A one-dimensional complex A₅B with contact forces

The real line holds five bosons A of mass 1 and charge −1 and one particle B of mass 9 and charge 6. H = Σpᵢ²/2mᵢ + Σgᵢⱼδ(xᵢ − xⱼ) over 15 pairs (ħ = 1), with the charges' products g(AA) = 1 and g(AB) = −6. Is A₅B stable, and where is the bottom E of its spectrum?

Decimal bounds, including those on the margin of stability, are rounded outwards (lower ones down, upper ones up). Percentages come from the printed bounds.

A pair of reduced mass μ has the cusp exp(−κ|x|), with κ = −μg: κ(AA) = −1 × 1/2 = −1/2 and κ(AB) = 6 × 9/10 = 27/5. So AB is bound at −½ × 27/5 × 6 = −81/5.

Hall–Post: the internal kinetic energy is the sum of the pairs' relative ones with weights (mᵢ + mⱼ)/14, and each weight divides that pair's energy. Dropping the AA repulsion leaves E ≥ −5 × (81/5)/(5/7) = −567/5 = −113.4000.

Barta: E is at least the least Hψ/ψ of any positive ψ. The product ψ of the 15 cusps cancels every δ, and decays in each gap at the rate a = Σκ of the pairs spanning it. With vᵢ = −∂ᵢ ln ψ/mᵢ, the three orderings up to reflection have
ordering | a | v | Hψ/ψ = −Σ½mv² | probability
AAAAAB | 17/5, 39/5, 66/5, 98/5, 27 | −17/5, −22/5, −27/5, −32/5, −37/5, 3 | −289/50 − 242/25 − 729/50 − 512/25 − 1369/50 − 81/2 = −592/5 | 0.0346
AAAABA | 17/5, 39/5, 66/5, 98/5, 17/5 | −17/5, −22/5, −27/5, −32/5, 9/5, 17/5 | −289/50 − 242/25 − 729/50 − 512/25 − 729/50 − 289/50 = −1772/25 | 0.2748
AAABAA | 17/5, 39/5, 66/5, 39/5, 17/5 | −17/5, −22/5, −27/5, 3/5, 22/5, 17/5 | −289/50 − 242/25 − 729/50 − 81/50 − 242/25 − 289/50 = −1178/25 | 0.6906
The least value, in AAAAAB, proves E ≥ −592/5 = −118.4000. The probabilities go as 1/Πa, and averaging with their unrounded values gives E ≤ −5780/103 ≤ −56.1165.

The v need not be a gradient. Squaring ∂ᵢ + mᵢvᵢ proves E ≥ −max Σ½mv² whenever the separation speeds of two neighbours, before and after their exchange, add up to at least −2g: −2 for AA and 12 for AB. The optimum rounds to this, with v reversed and negated in mirror images.
ordering | v | Σ½mv²
AAAAAB | −1.72, −2.72, −3.72, −4.72, −5.72, 2.06 | 58.6922
AAAABA | −2.65, −3.65, −4.65, −5.65, 1.24, 5.46 | 58.77
AAABAA | −3.59, −4.59, −5.59, 0.41, 5.52, 4.52 | 58.809
In AAABAA, for instance, AA has 2 × (−1) = −2, AB has 6 + 6 = 12 with AABAAA and BA has 5.11 + 6.89 = 12 with AAAABA. Hence E ≥ −58.809.

For an upper bound, let the rate in a gap depend freely on the two groups that it separates: a = 3.9 for A–A₄B, 24.1 for B–A₅, 8.6 for A₂–A₃B, 18.8 for AB–A₄ and 13.6 for A₃–A₂B.
ordering | probability | v | Σ½mv² | contacts Σga
AAAAAB | 0.0483 | −3.9, −4.7, −5, −5.2, −5.3, 241/90 | 90.98 | 3.9 + 8.6 + 13.6 + 18.8 − 144.6 = −99.7
AAAABA | 0.2987 | −3.9, −4.7, −5, −5.2, 149/90, 3.9 | 64.61 | 3.9 + 8.6 + 13.6 − 112.8 − 23.4 = −110.1
AAABAA | 0.6530 | −3.9, −4.7, −5, 5/9, 4.7, 3.9 | 51.19 | 3.9 + 8.6 − 81.6 − 51.6 + 3.9 = −116.8
The unrounded entries give E ≤ −56.8512, and sums of 3, 8 and 24 such functions, which lack in–out correlation between identical particles, give −56.8918, −56.9554 and −56.9834 (1.1 s).

Against E ≤ −56.9834, relative gaps are 99% for Hall–Post, 108% for Barta and 3.2% for the unrounded v, whose bound is −58.7841 (10 ms). Dropping the AA repulsion lowers that to −81.720. Uncertified, the optimum's multipliers (and the trial state) give probability 0.561 (0.647) to AAABAA, 0.339 (0.301) to AAAABA and 0.100 (0.052) to AAAAAB, while ⟨δ⟩ is 1.86 (2.06) for AA and 4.54 (4.48) for AB.

The same bound on the fragments gives thresholds of at least −51.0322 for A + A₄B, at least −41.5000 for A₂ + A₃B, at least −29.9625 for A₃ + A₂B, −81/5 for AB + A₄ and 0 for B + A₅. So A₅B is stable, by at least 5.9512, or about 10% of |E|.